Replacing an exponential by a rational function for an exponential well in five dimensions

(a) A particle in five dimensions has H = −∇² + V with V = 1/r − 80e^(−r) (ħ²/2m = 1). E₀ is its lowest energy with angular momentum ℓ = 1. Enclose E₀ using only rational arithmetic for the lower bound.
(b) As in (a), with V = 2/r − 80e^(−r).
(c) As in (a), with V = 4/r − 80e^(−r).

Bounds are rounded outwards (lower ones down, upper ones up). Gaps and percentages come from the rounded numbers as printed.

(a) Writing ψ = rYf(r), with Y a spherical harmonic, makes f a radial function in 7 dimensions, with ∇²f = f″ + 6f′/r and weight r⁶.

For real W(r), integrating ‖f′ + Wf‖² by parts gives H = A†A + U, with A = d/dr + W and U = V + div W − W², where div W = W′ + 6W/r (it is enough to treat f that vanish near r = 0). As A†A ≥ 0, E₀ ≥ inf U, and a number lies under U if the difference can be written with no negative term. Cutting the series of e^r makes the well deeper, so V may be replaced by a rational function under it.

With V ≥ 1/r − 80/(1 + r) and W = 3,
  div W − W² = −9(r − 2)/r
  r(r + 1)(U + 91/3) = 64r²/3 − 119r/3 + 19 = (64/3)(r − 119/128)² + 431/768 ≥ 0
so E₀ ≥ −91/3 > −30.34.

With V ≥ 1/r − 80/(1 + r + r²/2) and W = 18r/(r² + 2r + 2),
  div W − W² = −18(13r² − 12r − 14)/(r² + 2r + 2)²
  r(r² + 2r + 2)²(U + 22) = 22r⁵ + 89r⁴ − 214r³ + 80r² + 28r + 4 = (r − 1)²(22r³ + 133r² + 30r + 4) + 3r² + 6r ≥ 0
so E₀ ≥ −22.

With V ≥ 1/r − 80/(1 + r + r²/2 + r³/6) and W = 4,
  div W − W² = −8(2r − 3)/r
  r(r³ + 3r² + 6r + 6)(U + 64/3) = 16r⁴/3 + 41r³ + 107r² − 298r + 150 = r(r − 1)²(16r/3 + 155/3) + 205(r − 1049/1230)² + 6599/7380 ≥ 0
so E₀ ≥ −64/3 > −21.34.

Upper bound. With the true V, f = e^(−ar) has ⟨H⟩ = a² + a/3 − 80(2a/(2a + 1))⁷, least near a = 3.62. For a = 7/2, E₀ ≤ 49/4 + 7/6 − 80(7/8)⁷ < −17.99.

So −21.34 ≤ E₀ ≤ −17.99, a gap of 25% of the kinetic energy (13.4). Numerically (uncertified) E₀ ≈ −18.459. On the same scale the lower bounds −30.34, −22.00 and −21.34 miss it by 89%, 26% and 22%, and the upper by 3.5%.

(b) With V ≥ 2/r − 80/(1 + r) and W = 3,
  div W − W² = −9(r − 2)/r
  r(r + 1)(U + 29) = 20r² − 40r + 20 = 20(r − 1)² ≥ 0
so E₀ ≥ −29.

With V ≥ 2/r − 80/(1 + r + r²/2) and W = 2(27r − 1)/(3(r² + 2r + 2)),
  div W − W² = −2(1053r³ − 1068r² − 1102r + 36)/(9r(r² + 2r + 2)²)
  (r² + 2r + 2)²(U + 62/3) = 62r⁴/3 + 254r³/3 − 662r²/3 + 296r/3 + 212/9 = (r − 1)²(62r²/3 + 126r + 26/3) + 2(r − 5/2)² + 43/18 ≥ 0
so E₀ ≥ −62/3 > −20.7.

With V ≥ 2/r − 80/(1 + r + r²/2 + r³/6) and W = 7/2,
  div W − W² = −7(7r − 12)/(4r)
  r(r³ + 3r² + 6r + 6)(U + 20) = 31r⁴/4 + 185r³/4 + 231r²/2 − 591r/2 + 138 = r(r − 1)²(31r/4 + 247/4) + (925/4)(r − 1429/1850)² + 359/14800 ≥ 0
so E₀ ≥ −20.

Upper bound. With the true V, f = e^(−ar) has ⟨H⟩ = a² + 2a/3 − 80(2a/(2a + 1))⁷, least near a = 3.54. For a = 7/2, E₀ ≤ 49/4 + 7/3 − 80(7/8)⁷ < −16.8.

So −20.0 ≤ E₀ ≤ −16.8, a gap of 25% of the kinetic energy (12.8). Numerically (uncertified) E₀ ≈ −17.27. On the same scale the lower bounds −29.0, −20.7 and −20.0 miss it by 92%, 27% and 21%, and the upper by 3.7%.

(c) With V ≥ 4/r − 80/(1 + r) and W = 3,
  div W − W² = −9(r − 2)/r
  r(r + 1)(U + 217/8) = 145r²/8 − 319r/8 + 22 = (145/8)(r − 11/10)² + 11/160 ≥ 0
so E₀ ≥ −217/8 > −27.13.

With V ≥ 4/r − 80/(1 + r + r²/2) and W = 16r/(r² + 2r + 2),
  div W − W² = −16(11r² − 12r − 14)/(r² + 2r + 2)²
  r(r² + 2r + 2)²(U + 37/2) = 37r⁵/2 + 78r⁴ − 172r³ + 52r² + 10r + 16 = (r − 1)²(37r³/2 + 115r² + 79r/2 + 16) + 5r/2 ≥ 0
so E₀ ≥ −37/2 = −18.5.

With V ≥ 4/r − 80/(1 + r + r²/2 + r³/6) and W = 7/2,
  div W − W² = −7(7r − 12)/(4r)
  r(r³ + 3r² + 6r + 6)(U + 53/3) = 65r⁴/12 + 165r³/4 + 215r²/2 − 595r/2 + 150 = r(r − 1)²(65r/12 + 625/12) + (825/4)(r − 839/990)² + 8879/4752 ≥ 0
so E₀ ≥ −53/3 > −17.67.

Upper bound. With the true V, f = e^(−ar) has ⟨H⟩ = a² + 4a/3 − 80(2a/(2a + 1))⁷, least near a = 3.39. For a = 7/2, E₀ ≤ 49/4 + 14/3 − 80(7/8)⁷ < −14.49.

So −17.67 ≤ E₀ ≤ −14.49, a gap of 27% of the kinetic energy (11.8). Numerically (uncertified) E₀ ≈ −14.961. On the same scale the lower bounds −27.13, −18.50 and −17.67 miss it by 103%, 30% and 23%, and the upper by 4.0%.